A particle in a convex pentagon

The vertices are A(0, 0), B(3, 0), C(3, 1), D(1, 2) and E(0, 1). Bound the lowest eigenvalue λ of the continuum −∇² with hard walls.

Bounds are rounded outwards (lower ones down, upper ones up), and mean energies are rounded up. Gaps and errors come from the printed bounds.

Each side has a linear function d that vanishes on it, and a point's distance from it is d/|∇d|.

side | function | length | value at (1, 1) | length/distance
AB | d₁ = y | 3 | 1 | 3
BC | d₂ = 3 − x | 1 | 2 | 1/2
CD | d₃ = 5 − x − 2y | √5 | 2 | 5/2
DE | d₄ = x + 1 − y | √2 | 1 | 2
EA | d₅ = x | 1 | 1 | 1

The area is S = 4.5, the perimeter P = 8.6503, and the last column adds up to Q = 9.0000. As 3d₁ + d₃ + d₄ = 6, the inradius is R ≤ 6/(3 + √5 + √2) ≤ 0.9023. With j = 2.4048255… the first zero of J₀, the classical inequalities for convex regions give:

name | inequality | bound
Hersch | λ ≥ (π/2R)² | 3.030
Makai | λ ≥ (πP/4S)² | 2.279
Faber–Krahn | λ ≥ πj²/S | 4.037
Pólya–Szegő | λ ≤ j²Q/2S | 5.784
Pólya | λ ≤ (πP/2S)² | 9.118

Next, |∇ψ|² = (∂yψ)² + (∂xψ)². The longest chords in these directions are 2×(0, 1) (between D and (1, 0)) and 3×(1, 0) (between E and C). On a chord t×v, the squared derivative along v costs at least π²/t², so λ ≥ π²(1/4 + 1/9) ≥ 3.564.

Barta's bound is the infimum of −∇²φ/φ for a positive φ. With φ = d₁ d₂^0.5 d₃^0.8 d₄^0.6 d₅^0.5 that ratio is

0.25/d₂² + 0.8/d₃² + 0.48/d₄² + 0.25/d₅² + 3.2/(d₁d₃) + 1.2/(d₁d₄) − 0.8/(d₂d₃) + 0.6/(d₂d₄) + 0.5/(d₂d₅) − 0.96/(d₃d₄) + 0.8/(d₃d₅) − 0.6/(d₄d₅).

Exact Bernstein coefficients on 18 triangles show it to be at least 3.36. At (1.2, 1), where d = (1, 1.8, 1.8, 1.2, 1.2), it is 3.380. This bound is below Faber–Krahn's.

Crouzeix–Raviart elements prove λ₂ ≥ 9.17, so Temple's bound is mean − variance/(9.17 − mean). The trial states are d₁d₂d₃d₄d₅ times a polynomial. The mean energy and variance below belong to the polynomial that is best for Temple, and Rayleigh's upper bound has its own.

degree | terms | mean | variance | Temple | Rayleigh | gap/Rayleigh | time
0 | 1 | 5.459 | 10.94 | 2.511 | 5.459 | 54% | 5 ms
1 | 3 | 5.116 | 2.17 | 4.580 | 5.024 | 8.8% | 6 ms
2 | 6 | 5.174 | 2.042 | 4.662 | 4.992 | 6.6% | 8 ms
4 | 15 | 5.3982 | 2.10 | 4.841 | 4.979 | 2.8% | 10 ms
6 | 28 | 5.446 | 2.11 | 4.879 | 4.975 | 1.9% | 20 ms
8 | 45 | 5.4326 | 1.98 | 4.902 | 4.97332 | 1.4% | 30 ms

Lehmann–Goerisch with 436 quintic finite-element functions gives 4.972397 ≤ λ ≤ 4.972402. Measured from the latter, Temple's error at degree 8 is about 77 times Rayleigh's. At E, with 135.0°, ψ grows as r^1.33, but these polynomials as r².